An infinite octahedral (1T) layer of BaI₂, with a cell of 9.7 bohr and model ions

The sheet has two axes of 9.7 bohr at 120°, and each cell holds Ba at (0, 0, 0) and I at ±(1/3, 2/3, 3.65), given as two fractions of those axes and a height z in bohr. The atoms are clamped model ions, with Z = 2, r_c = 2.25 for Ba, and Z = 7, r_c = 1 for I. They repel as point charges, and attract an electron by −Z[erf(2r/r_c + 2) + erf(2r/r_c − 2)]/2r. Electrons, N = 16 per cell, move in all of three-dimensional space with kinetic energy p²/2 and repulsion 1/r (atomic units). Bound the ground-state energy per cell, e, in the limit of large periodic supercells. Then do the same for a second geometry (sheet of corner-sharing squares), with N = 16. That sheet has two perpendicular axes of 12.5 bohr, and each cell holds Ba at (0, 0, 0) and I at (1/2, 0, 0), (0, 1/2, 0), given as two fractions of those axes and a height z in bohr.

Bounds are rounded outwards (lower ones down, upper ones up). Gaps, percentages and bounds on energy differences come from the printed numbers.

From below. Replace the repulsion by erf(r/s)/r with s = 1.7, which is smaller and has a positive Fourier transform. Its energy then lies above its tangent at any reference charge (Onsager). Neutralize each ion by Gaussian clouds ∝ exp(−r²/w²), with the charges Ba 2 (w = 4.6); I 7 (w = 1.9). The electrons become independent, and a cloud of charge q adds q erf(r/√(w² + s²))/r to its ion's potential, which makes it short-ranged:

r | 0.5 | 1 | 2 | 3 | 5
Ba | 0.40 | 0.34 | 0.059 | −0.14 | −0.060
I | 2.0 | −0.55 | −0.93 | −0.22 | −0.0078

The constants per cell are −N/(s√π) = −5.310 for the electrons' self-energy, −17.725 for the clouds', and 0.972 from the leftover repulsions Σqq′ erfc(d/√(w² + w′² + s²))/d between sites at distance d. They come from these pairs, at unrounded d:

pair | d | number per cell | energy
Ba–I | 6.685 | 6 | 0.908
Ba–Ba | 9.700 | 3 | 0.051
Ba–I | 11.78 | 6 | 0.011
others | – | – | 0.002

Neumann walls can only lower the levels, so cut space at a centred slab of thickness 18. Outside it the potential exceeds −0.0064, so nothing there lies below the Fermi level, −0.241. Each screened ion's potential is negative from the walls on, so adding its mirror images lowers the potential inside and makes it periodic. Those bands are certified with 1921 cosine and plane waves, where a Schur complement for the others costs 0.060, and on 81 k-points, where concavity in k costs 0.018. With both allowances they sum to at least −5.403, and the occupied ones, with all but the farthest waves' part of that complement, are:

band | near k = 0 | sampled range | electrons | energy
1 | −0.593 | −0.593 to −0.589 | 2 | −1.181
2 | −0.589 | about −0.589 | 2 | −1.178
3 | −0.261 | −0.266 to −0.260 | 2 | −0.526
4 | −0.247 | −0.263 to −0.247 | 2 | −0.518
5 | −0.246 | −0.261 to −0.246 | 2 | −0.505
6 | −0.243 | −0.254 to −0.243 | 2 | −0.498
7 | −0.243 | −0.247 to −0.243 | 2 | −0.491
8 | −0.242 | −0.244 to −0.241 | 2 | −0.485
The energies total −5.382. Concavity, the farthest waves and rounding take off another 0.021.

From above. Take Bloch orbitals that vanish on the walls (1800 waves, periodic parts frozen around each of 25 k-points). Confining the electric field to the slab can only raise its energy (Thomson), which bounds the electrostatics by an Ewald sum over mirror images, whose cores only repel. The freezing damps exchange at separation r by no more than a factor 1 − (r/23)², and what lies beyond is negative and dropped.

trial state | kinetic | ions and Hartree ≤ | exchange ≤ | e ≤ | time
unpolarized | 6.741 | −25.553 | −4.480 | −23.29 | 35 s

The lower bound depends on the clouds as follows, each with its own s. The sums list the three constants in the order above, and gaps are relative to the trial state's exchange energy.

clouds | s | constants + bands | e ≥ | gap to −23.29, over 4.480 | time
points (w = 0) | 2.7 | −3.343 − 21.314 + 0.006 − 5.818 | −30.47 | 160% | 18 s
Ba 2 (w = 4.6); I 7 (w = 1.9) | 1.7 | −5.310 − 17.725 + 0.972 − 5.403 | −27.47 | 93% | 17 s

At fixed clouds, s trades two losses, measured here in the best trial state: the dropped repulsion erfc(r/s)/r, mirror images included, and the energy of the density's fluctuations about its mean.

s | dropped repulsion | fluctuations | constants + bands | e ≥
0.77 | 0.412 | 7.60 | −11.723 − 20.125 + 0.812 − 1.113 | −32.15
1.2 | 0.989 | 3.78 | −7.523 − 19.130 + 0.870 − 2.531 | −28.32
1.7 | 1.92 | 2.02 | −5.310 − 17.725 + 0.972 − 5.403 | −27.47
2.1 | 2.81 | 1.34 | −4.299 − 16.543 + 1.082 − 8.176 | −27.94
2.5 | 3.77 | 0.932 | −3.611 − 15.389 + 1.220 − 11.060 | −28.84

The walls can also be moved in. The spreads are the electrons' uncertified rms z.

slab | potential outside ≥ | e ≥ (Neumann) | spread | e ≤ (Dirichlet) | spread
14 | −0.15 | −27.65 | 3.88 | −23.08 | 3.70
16 | −0.032 | −27.49 | 3.81 | −23.26 | 3.77
18 | −0.0064 | −27.47 | 3.78 | −23.29 | 3.80

So −27.47 ≤ e ≤ −23.29, a gap of 0.261 per electron. Per cell it is 93% of the trial exchange energy and 18% of the upper bound's size. Narrowing the slab to 14 costs 0.18 below and 0.21 above. At s = 1.7 the two losses make up 45.9% and 48.3% of the gap, and the band sum's allowances 1.9%, which leaves 3.9% for the rest.

The second sheet. With s = 2.1 and the clouds Ba 2 (w = 4.3); I 7 (w = 1.7), the pair terms include 0.733 from 4 Ba–I at 6.250, 0.002 from 4 I–I at 8.839 and 0.004 from 2 Ba–Ba at 12.50. In a slab of 11, the floor outside is −0.049 and the bands fill to −0.305:

band | parity | near k = 0 | sampled range | electrons | energy
1 | even in z | −0.682 | −0.682 to −0.681 | 2 | −1.362
2 | even in z | −0.679 | −0.680 to −0.679 | 2 | −1.360
3 | even in z | −0.345 | −0.352 to −0.345 | 2 | −0.695
4 | even in z | −0.344 | −0.344 to −0.334 | 2 | −0.679
5 | even in z | −0.312 | −0.322 to −0.312 | 2 | −0.633
6 | odd in z | −0.316 | −0.316 to −0.314 | 2 | −0.630
7 | odd in z | −0.312 | −0.314 to −0.312 | 2 | −0.626
8 | even in z | −0.311 | −0.311 to −0.305 | 2 | −0.618
The energies total −6.603. Concavity, the farthest waves and rounding take off another 0.028.

trial state | kinetic | ions and Hartree ≤ | exchange ≤ | e ≤ | time
unpolarized | 6.810 | −25.556 | −4.490 | −23.23 | 9 s

clouds | s | constants + bands | e ≥ | gap to −23.23, over 4.490 | time
points (w = 0) | 2.6 | −3.472 − 22.134 + 0.006 − 4.833 | −30.44 | 161% | 6 s
Ba 2 (w = 4.3); I 7 (w = 1.7) | 2.1 | −4.299 − 17.671 + 0.740 − 6.631 | −27.87 | 103% | 6 s

s | dropped repulsion | fluctuations | constants + bands | e ≥
0.95 | 0.629 | 5.53 | −9.502 − 21.755 + 0.551 − 0.967 | −31.68
1.5 | 1.53 | 2.55 | −6.018 − 19.872 + 0.622 − 2.462 | −27.73
2.1 | 2.83 | 1.34 | −4.299 − 17.671 + 0.740 − 6.631 | −27.87
2.6 | 4.03 | 0.858 | −3.472 − 15.955 + 0.873 − 10.449 | −29.01
3.2 | 5.50 | 0.547 | −2.821 − 14.142 + 1.089 − 14.788 | −30.67

slab | potential outside ≥ | e ≥ (Neumann) | spread | e ≤ (Dirichlet) | spread
7 | −0.45 | −29.35 | some at the floor | −22.77 | 1.27
9 | −0.14 | −27.92 | 1.35 | −23.15 | 1.40
11 | −0.049 | −27.87 | 1.32 | −23.23 | 1.46

So −27.73 ≤ e ≤ −23.23, a gap of 0.281 per electron. Per formula unit, the second energy minus the first lies between −4.44 and 4.24, though the upper bounds alone differ by 0.06.